Spectral gap of a quantum graph with 13 vertices and 19 wires

The wires are AH, CE, CG, EL, FI, FK, IM, JK of length 1; AB, BD, DF, DG, EH, GL, JL of length 2; AK, BC, FH, IJ of length 4. The Hamiltonian is −d²/dx², with ψ continuous and outgoing slopes that add up to zero at each vertex, so λ₁ = 0. Bound the gap λ₂. How far does it fall when a wire is cut at its midpoint?

Bounds are rounded outwards (lower ones down, upper ones up). Percentages and ratios come from the printed bounds.

Cutting IM disconnects the graph, so rearrangement compares it only with an interval of the same length 38 (Nicaise): λ₂ ≥ π²/1444 ≥ 0.00683.

From above, take ψ linear on each wire, with A = −2, B = −5, C = −5, D = −2, E = −4, F = 5, G = −4, H = −2, I = 8, J = 5, K = 5, L = −2, M = 9.

wire | ℓ | ∫ψ′² | ∫ψ | ∫ψ²
AB | 2 | 9/2 | −7 | 26
AH | 1 | 0 | −2 | 4
AK | 4 | 49/4 | 6 | 76/3
BC | 4 | 0 | −20 | 100
BD | 2 | 9/2 | −7 | 26
CE | 1 | 1 | −9/2 | 61/3
CG | 1 | 1 | −9/2 | 61/3
DF | 2 | 49/2 | 3 | 38/3
DG | 2 | 2 | −6 | 56/3
EH | 2 | 2 | −6 | 56/3
EL | 1 | 4 | −3 | 28/3
FH | 4 | 49/4 | 6 | 76/3
FI | 1 | 9 | 13/2 | 43
FK | 1 | 0 | 5 | 25
GL | 2 | 2 | −6 | 56/3
IJ | 4 | 9/4 | 26 | 172
IM | 1 | 1 | 17/2 | 217/3
JK | 1 | 0 | 5 | 25
JL | 2 | 49/2 | 3 | 38/3
all | 38 | 427/4 | 3 | 2026/3

With its mean removed, λ₂ ≤ (427/4)/(2026/3 − 3²/38) = 24339/153922 ≤ 0.1582.

On all such functions, ∫ψ′² − 0.15∫ψ² has the diagonal (1.4, 0.85, 1.95, 1.2, 2.3, 2.35, 1.75, 1.4, 1.95, 1.4, 1.95, 1.75, 0.95) and the off-diagonals −1.025 for ℓ = 1, −0.55 for ℓ = 2 and −0.35 for ℓ = 4. Of its pivots 1.40, 0.634, 1.76, 0.670, 1.66, 1.89, −0.249, 5.11, 1.58, 1.32, 0.936, 1.21, 0.056, one is negative, so these functions' gap exceeds 0.15. The rest of a general ψ vanishes at the vertices, adds its energy without a cross term, and costs at least π²/16. By Cauchy–Schwarz, 1/λ₂ ≤ 1/0.15 + 16/π², so λ₂ ≥ 0.1206. Dividing the wires into equal elements, the same two arguments give:

length | nodes | lower | upper | width/upper | time
1 | 32 | 0.1399 | 0.1420 | 1.5% | 2 ms
1/2 | 70 | 0.14024 | 0.14075 | 0.36% | 5 ms
1/4 | 146 | 0.14031 | 0.14045 | 0.10% | 20 ms
1/8 | 298 | 0.140332 | 0.140365 | 0.024% | 80 ms

On a wire of length ℓ, a solution of energy k² is fixed by its end values, which allows an exact count. The number of levels below k² is Σ⌊kℓ/π⌋ plus the number of negative Gaussian pivots of the vertex matrix with diagonal Σ cot kℓ and off-diagonals −1/sin kℓ.

Here every kℓ is below π, so only the pivots count.

k | pivots, A to M | count
0.37461 | 3.69, 1.64, 4.55, 1.73, 4.35, 4.94, −1.22, 9.18, 4.14, 3.45, 2.28, 3.10, 0.00018 | 1
0.37462 | 3.69, 1.64, 4.55, 1.73, 4.35, 4.94, −1.23, 9.18, 4.14, 3.45, 2.28, 3.10, −5.1×10⁻⁵ | 2

The count alone gives 0.1403326 ≤ λ₂ ≤ 0.1403402, and its lower bound is 21 times the first one.

A cut only removes a constraint, so it cannot raise λ₂. The same count is repeated for each wire that lies on a loop.

cut | trial ψ at its vertices | new λ₂ ≥ | new λ₂ ≤ | change of midpoint
AK | −2, 5 | 0.10407 | 0.10408 | −26%
DF | −2, 5 | 0.081235 | 0.081236 | −42%
FH | 5, −2 | 0.10714 | 0.10715 | −24%
JL | 5, −2 | 0.079515 | 0.079516 | −43%
AB | −2, −5 | 0.10358 | 0.10359 | −26%
BD | −5, −2 | 0.11437 | 0.11438 | −18%
FI | 5, 8 | 0.065725 | 0.065726 | −53%
IJ | 8, 5 | 0.12731 | 0.12732 | −9.3%
DG | −2, −4 | 0.12257 | 0.12258 | −13%
EH | −4, −2 | 0.11294 | 0.11295 | −20%
EL | −4, −2 | 0.12443 | 0.12444 | −11%
GL | −4, −2 | 0.13061 | 0.13062 | −6.9%
CE | −5, −4 | 0.12359 | 0.12360 | −12%
CG | −5, −4 | 0.13522 | 0.13524 | −3.6%
AH | −2, −2 | 0.13084 | 0.13085 | −6.8%
BC | −5, −5 | 0.14033 | 0.14034 | unresolved
FK | 5, 5 | 0.14021 | 0.14022 | −0.09%
JK | 5, 5 | 0.13820 | 0.13821 | −1.5%

Among these, the largest fall is 53%, for FI.